The order of the low levels of LiH₂³⁺ (isosceles triangle with apex angle 120°, R = 1.25 bohr)

Two electrons move in the continuum around fixed nuclei: H(1) and H(2) are each a distance R from Li, at an angle of 120°, where R = 1.25. In atomic units Ĥ = h₁ + h₂ + 1/r₁₂, with h = −∇²/2 − 1/r_H(1) − 3/r_Li − 1/r_H(2). Energies omit the nuclear repulsion, 2·3/1.25 + 1/2.165 ≈ 5.262. The point group is C2v, with H(1) at (0, 1.08, −0.38), Li at (0, 0, 0.25) and H(2) at (0, −1.08, −0.38). Levels are numbered 1¹A₁, 2¹A₁, … in each sector. How much of their order can be proved?

Bounds are rounded outwards (lower ones down, upper ones up). Gaps come from the printed numbers.

The states of h below −0.6 are counted by the eigenvalues above 1 of its Birman–Schwinger kernel. Expanding that in 1950 Sturmians, with a bound on the rest, shows that eigenvalue number 31 is at most 0.936, so there are only 30: 13×a₁ + 7×b₂ + 7×b₁ + 3×a₂. Gaussian orbitals |i⟩ approximate those, and 6×a₁ + 3×b₂ + 3×b₁ + a₂ more allow for correlation. Bounds on their residuals prove h ≥ Σ eᵢ|i⟩⟨i| − 0.6(1 − P), where P projects on all 43. These are the main ones used below, with their radius about the centre of charge, their mean inverse distance from each kind of centre (which shows where they sit) and their e:

orbital | √⟨r²⟩ | ⟨1/r_H(1)⟩ | ⟨1/r_Li⟩ | e
1a₁ | 0.618 | 0.82 | 2.99 | −6.113
1b₂ | 1.36 | 1.02 | 0.90 | −2.860
2a₁ | 1.39 | 0.92 | 1.01 | −2.726
1b₁ | 1.47 | 0.64 | 0.90 | −2.324
3a₁ | 1.8 | 0.56 | 0.89 | −2.146
4a₁ | 2.2 | 0.62 | 0.55 | −1.487
2b₂ | 2.2 | 0.58 | 0.58 | −1.442

Without repulsion a configuration has its bare energy, the sum of its e. A state with an electron outside P is only known to lie above −6.113 − 0.6 = −6.713, a ceiling on every bound from these orbitals. Bazley's projection restores part of the repulsion: by Cauchy–Schwarz, 1/r₁₂ is at least the operator that is (Q r₁₂ Q)⁻¹ on a set Q of configurations and 0 elsewhere, so that replacement lowers every level. Here Q holds all 1849 products, and the true Ĥ in the same space gives upper bounds (150 s). Each gap is relative to the level's distance below the one-electron ion at −6.112.

level | leading configuration (uncertified) | its bare energy | lower | upper | gap
1¹A₁ | (1a₁)² 96% | −6.113 − 6.113 = −12.226 | −10.621 | −10.500 | 2.8%
1³B₂ | 1a₁ 1b₂ 98% | −6.113 − 2.860 = −8.973 | −8.222 | −8.208 | 0.67%
1¹B₂ | 1a₁ 1b₂ 96% | −6.113 − 2.860 = −8.973 | −8.127 | −8.096 | 1.6%
1³A₁ | 1a₁ 2a₁ 97% | −6.113 − 2.726 = −8.839 | −8.122 | −8.109 | 0.65%
2¹A₁ | 1a₁ 2a₁ 92% | −6.113 − 2.726 = −8.839 | −7.980 | −7.930 | 2.8%
1³B₁ | 1a₁ 1b₁ 96% | −6.113 − 2.324 = −8.437 | −7.710 | −7.697 | 0.82%
1¹B₁ | 1a₁ 1b₁ 92% | −6.113 − 2.324 = −8.437 | −7.636 | −7.610 | 1.7%
2³A₁ | 1a₁ 3a₁ 95% | −6.113 − 2.146 = −8.259 | −7.597 | −7.588 | 0.61%
3¹A₁ | 1a₁ 3a₁ 90% | −6.113 − 2.146 = −8.259 | −7.517 | −7.491 | 1.9%
3³A₁ | 1a₁ 4a₁ 90% | −6.113 − 1.487 = −7.600 | −7.109 | −7.097 | 1.2%
4¹A₁ | 1a₁ 4a₁ 92% | −6.113 − 1.487 = −7.600 | −7.105 | −7.091 | 1.4%
2³B₂ | 1a₁ 2b₂ 91% | −6.113 − 1.442 = −7.555 | −7.052 | −7.038 | 1.5%
2¹B₂ | 1a₁ 2b₂ 85% | −6.113 − 1.442 = −7.555 | −7.045 | −7.030 | 1.6%

The same calculation puts every other level at −7.004 or above, so exactly 7·1 + 6·3 = 25 states lie lower, counting each level's spin and spatial degeneracy. The proved order is 1¹A₁ < 1³B₂ < {1¹B₂, 1³A₁} < 2¹A₁ < 1³B₁ < 1¹B₁ < 2³A₁ < 3¹A₁ < {3³A₁, 4¹A₁} < {2³B₂, 2¹B₂}, with overlapping enclosures in braces.

Separate Temple–Lehmann bounds with correlated Gaussians narrow 1¹A₁ to [−10.5093683, −10.5093446], 1³B₂ to [−8.2105228, −8.2104836], 2¹A₁ to [−7.93918, −7.93885] and 3¹A₁ to [−7.49583, −7.49510].

Where one configuration makes up at least half of both a triplet and a singlet of the same symmetry, the best of these enclosures test Hund's rule. The means are those of the pure configuration in each spin:

configuration | levels | ⟨r₁₂⟩ | ⟨1/r₁₂⟩ | singlet − triplet | lower level
1a₁ 1b₂ | 1³B₂, 1¹B₂ | 1.47, 1.33 | 0.795, 0.957 | [0.0834836, 0.1145228] | triplet
1a₁ 2a₁ | 1³A₁, 2¹A₁ | 1.52, 1.42 | 0.763, 0.980 | [0.16982, 0.18315] | triplet
1a₁ 1b₁ | 1³B₁, 1¹B₁ | 1.51, 1.39 | 0.786, 0.937 | [0.061, 0.100] | triplet
1a₁ 3a₁ | 2³A₁, 3¹A₁ | 1.67, 1.60 | 0.710, 0.867 | [0.09217, 0.10190] | triplet
1a₁ 4a₁ | 3³A₁, 4¹A₁ | 2.16, 2.15 | 0.541, 0.554 | [−0.008, 0.018] | undecided
1a₁ 2b₂ | 2³B₂, 2¹B₂ | 2.12, 2.11 | 0.561, 0.588 | [−0.007, 0.022] | undecided